Weighted cluster bounds for the attractive Hubbard model on a branched chain with four sites per cell at n = 1/2

Spin-½ electrons move on an infinite one-dimensional lattice with sites A, B, C and D in each cell. Each cell's bonds, with the far end's cell offset in brackets, are of two types:
  α: A–B, B–C
  β: B–D, B–D(1)
Coordination numbers are 1 for A and C, 4 for B, and 2 for D.

  H = −Σ_bonds t T_ij + Σ_sites U d_i,

with T_ij = Σ_σ (c†_iσ c_jσ + h.c.), n_i = n_i↑ + n_i↓ and d_i = n_i↑ n_i↓. Here t = 1 and U = −6. There are n = 1/2 electrons per site, or 2 per cell, and e is the ground-state energy per site. How well do clusters of 2 to 8 sites, and stars, bound e from below?

Bounds are rounded outwards (lower ones down, upper ones up), and levels are rounded down unless marked “about”. Unless stated otherwise, gaps and percentages come from the printed numbers.

Single bonds. Sharing each site's terms equally among its bonds writes H − μ Σ n_i, with μ = −4, as a sum of two-site operators h.
  α, 2 per cell (1 = A, 2 = B): h = −T_12 − 6 d_1 − 1.5 d_2 + 4 n_1 + n_2. Its covalent and two ionic singlets form [[5, −√2, −√2], [−√2, 2, 0], [−√2, 0, 0.5]]. With N = 0 to 4 electrons the lowest levels are 0, 2.5 − 0.5√13 ≥ 0.6972, 0, 2.5 and 2.5.
  β, 2 per cell (1 = B, 2 = D): h = −T_12 − 1.5 d_1 − 3 d_2 + n_1 + 2 n_2. Its covalent and two ionic singlets form [[3, −√2, −√2], [−√2, 0.5, 0], [−√2, 0, 1]]. The levels are 0, 1.5 − 0.5√5 ≥ 0.3819, −0.4584, 2.25 − 0.25√17 ≥ 1.2192 and 1.5.
A cell has ⟨Σ n_i⟩ = 2, so e ≥ [2 × (0) + 2 × (−0.4584) − 4 × 2]/4 = −2.2292.

Stars. Give each site its own terms, with μ = −3.2, and half of each of its bonds. Its neighbours then enter through a single orbital 2, with hopping ½√(Σt²).
  A and C: Σt² = 1², so h = −0.5 T_12 − 6 d_1 + 3.2 n_1, with lowest levels 0, 1.6 − 0.1√281 ≥ −0.0764, −0.1957, 1.8 − 0.1√221 ≥ 0.3133 and 0.4 for N = 0 to 4.
  B: Σt² = 4 × 1², so h = −T_12 − 6 d_1 + 3.2 n_1, with lowest levels 0, 1.6 − 0.2√89 ≥ −0.2868, −0.8311, 1.8 − 0.2√74 ≥ 0.0795 and 0.4 for N = 0 to 4.
  D: Σt² = 2 × 1², so h = −√0.5 T_12 − 6 d_1 + 3.2 n_1, with lowest levels 0, 1.6 − 0.3√34 ≥ −0.1493, −0.4177, 1.8 − 0.1√246 ≥ 0.2315 and 0.4 for N = 0 to 4.
So e ≥ [2 × (−0.1957) − 0.8311 − 0.4177 − 3.2 × 2]/4 ≥ −2.0101.

Upper bounds come from trial states. Uncorrelated sites, filled at random so as to minimize just the on-site terms, have energy −1.5. A Hartree–Fock state with no appreciable local spins and about equal densities on equivalent sites gives e ≤ −1.81710. Matrix-product states of bond dimension 16 and 40 give e ≤ −1.86975 and −1.86977. A gap is the distance from a lower bound to −1.86977, relative to the energy −1.5 + 1.86977 = 0.36977 gained over the uncorrelated sites.

Anderson's clusters. Averaging a ground state over the lattice's symmetries keeps its energy and gives equivalent terms equal means. The equivalent sites are A ~ C. So if a cluster operator h has the same total coefficient, for each type of term, as one cell of H − μ Σ n_i, then 4e − 2μ = ⟨h⟩, which is at least the lowest level λ of h over all sectors of particle number and Sᶻ. Each bound has its own best μ, and a cluster's means refer to a mixture of the lowest states of h with the right density. The table gives the lower bound on e when each total is shared equally, and when the shares are optimized. Sites are named by position, so B1 is site B of cell 1.
row | sites | shape | bonds | largest sector | equal weights | optimized | gap | seconds
(a) | A0 B0 D0 | path | 1α 1β | 9 | −2.11747 | −2.11747 | 67% | <0.1
(b) | A0 B0 C0 D0 | star | 2α 1β | 36 | −2.09563 | −2.09563 | 61% | <0.1
(c) | A0 B0 B1 D1 | path | 1α 2β | 36 | −2.02476 | −1.96212 | 25% | <0.1
(d) | A0 B0 C0 D0 D1 | star | 2α 2β | 100 | −1.92758 | −1.92758 | 16% | <0.1
(e) | A0 B0 C0 A1 B1 D1 | tree | 3α 2β | 400 | −1.93497 | −1.92213 | 14% | 0.4
(f) | A0 B0 C0 D0 B1 D1 | tree | 2α 3β | 400 | −1.97345 | −1.88311 | 3.6% | 0.3
(g) | A0 B0 C0 A1 B1 C1 D1 | tree | 4α 2β | 1225 | −1.91616 | −1.91616 | 13% | 0.3
(h) | B0 A1 B1 C1 D1 B2 D2 | tree | 2α 4β | 1225 | −1.96786 | −1.87492 | 1.4% | 0.8
(i) | A0 B0 C0 D0 A1 B1 C1 D1 | tree | 4α 3β | 4900 | −1.93121 | −1.88295 | 3.6% | 5
(j) | A0 B0 A1 B1 C1 D1 B2 D2 | tree | 3α 4β | 4900 | −1.95366 | −1.87443 | 1.3% | 9
With equal weights (e), (f), (h), (i) and (j) each lose to some smaller cluster. Optimized, (f) with 6 sites beats every equal-weight row.

Number the sites as listed, from 1. Row (c) has bonds α 12, β 24 34. Its optimized weights, at μ = −3.71, round to
  h = −2 T_12 − 1.23 T_24 − 0.77 T_34 − 12 d_1 − 6.15 d_2 + 0.15 d_3 − 6 d_4 + 7.42 n_1 + 3.69 n_2 + 0.02 n_3 + 3.71 n_4.
With 0, 1, 2, … electrons the lowest levels are about 0.00, −0.15, −0.432, −0.431, −0.426, 1.31, 1.73, 5.22, 5.68. The proved minimum gives e ≥ [−0.43164 − 3.71 × 2]/4 = −1.96291. A separate certificate, not shown, has less rounded coefficients, and its own minimum over all particle numbers gives −1.96212.

Row (e) has bonds α 12 23 45, β 26 56. Its optimized weights, at μ = −3.58, round to
  h = −1.89(T_12 + T_23)/2 − 0.11 T_45 − 1.23 T_26 − 0.77 T_56 − 10.85(d_1 + d_3)/2 − 1.15 d_4 − 6.17 d_2 + 0.17 d_5 − 6 d_6 + 6.51(n_1 + n_3)/2 + 0.65 n_4 + 3.54 n_2 + 0.04 n_5 + 3.58 n_6.
The levels are about 0.00, −0.16, −0.529, −0.531, −0.528, −0.38, −0.34, 0.73, 0.85, 1.86, 2.19, 4.16, 4.64. The proved minimum gives e ≥ [−0.53060 − 3.58 × 2]/4 = −1.92265. A separate certificate with less rounded coefficients gives −1.92213.

Row (f) has bonds α 12 23, β 24 26 56. Its optimized weights, at μ = −3.3, round to
  h = −2(T_12 + T_23)/2 − 0.51 T_24 − 1.01 T_26 − 0.48 T_56 − 12(d_1 + d_3)/2 − 6.04 d_2 + 0.04 d_5 − 0.5 d_4 − 5.5 d_6 + 6.6(n_1 + n_3)/2 + 3.23 n_2 + 0.07 n_5 + 0.25 n_4 + 3.05 n_6.
The levels are about 0.00, −0.02, −0.927, −0.930, −0.933, −0.82, −0.80, −0.22, −0.15, 0.38, 0.57, 2.18, 2.40. The proved minimum gives e ≥ [−0.93332 − 3.3 × 2]/4 = −1.88333. A separate certificate with less rounded coefficients gives −1.88311.

Row (h) has bonds α 23 34, β 15 35 37 67. In its certificate, at μ = −3.279, h is the sum over rows of the coefficient times the average of the operators.
operators | equal share | mean at equal shares (uncertified) | optimized coefficient, rounded
T_ij on β bonds, total −2:
  T_15, T_67 | 1/2 | 0.82 | −0.527
  T_35, T_37 | 1/2 | 0.53 | −1.473
d_i on B, total −6:
  d_1, d_6 | 2/3 | 0.47 | 0.004
  d_3 | 1/3 | 0.62 | −6.004
n_i on B, total 3.279:
  n_1, n_6 | 2/3 | 1.02 | 0.072
  n_3 | 1/3 | 1.48 | 3.207
The terms that leave no choice add −2(T_23 + T_34)/2 − 12(d_2 + d_4)/2 − 6(d_5 + d_7)/2 + 6.558(n_2 + n_4)/2 + 3.279(n_5 + n_7)/2.
The levels are about 0.00, −0.02, −0.904, −0.915, −0.941, −0.938, −0.942, −0.56, −0.49, −0.11, −0.02, 0.40, 0.49, 2.12, 2.23. The proved minimum gives e ≥ [−0.94181 − 3.279 × 2]/4 ≥ −1.87496. A separate certificate with less rounded coefficients gives −1.87492. Equal weights let ⟨n_3⟩ exceed ⟨n_1⟩ by 0.46, and the optimum brings both to about 1.43.

Reweighting (h) gains 0.09294, or 95% of its gap at equal weights. By the unrounded bounds of separate runs, reweighting only n_i gives 17% of that gain, only T_ij gives 9% and only d_i gives 6%. Reweighting all but n_i gives 10%, all but T_ij gives 58% and all but d_i gives 18%.

The gap 0.00515 of (h) splits among the terms of H by the difference of their uncertified means:
term | coefficient per site | mean in the bound | in the best trial state | part of the gap
T_ij on α bonds | −0.5 | 0.68575 | 0.69744 | −0.0058
T_ij on β bonds | −0.5 | 0.67344 | 0.63408 | 0.0197
d_i on A and C | −3 | 0.04679 | 0.04728 | −0.0015
d_i on B | −1.5 | 0.62444 | 0.64490 | −0.0307
d_i on D | −1.5 | 0.07886 | 0.06321 | 0.0235

Result: −1.87443 ≤ e ≤ −1.86977, a gap of 1.3%. The lower bound comes from row (j), by a separate certificate that is not shown. The best mean-field energy found, −1.81710, is too high by 0.05267 to 0.05733.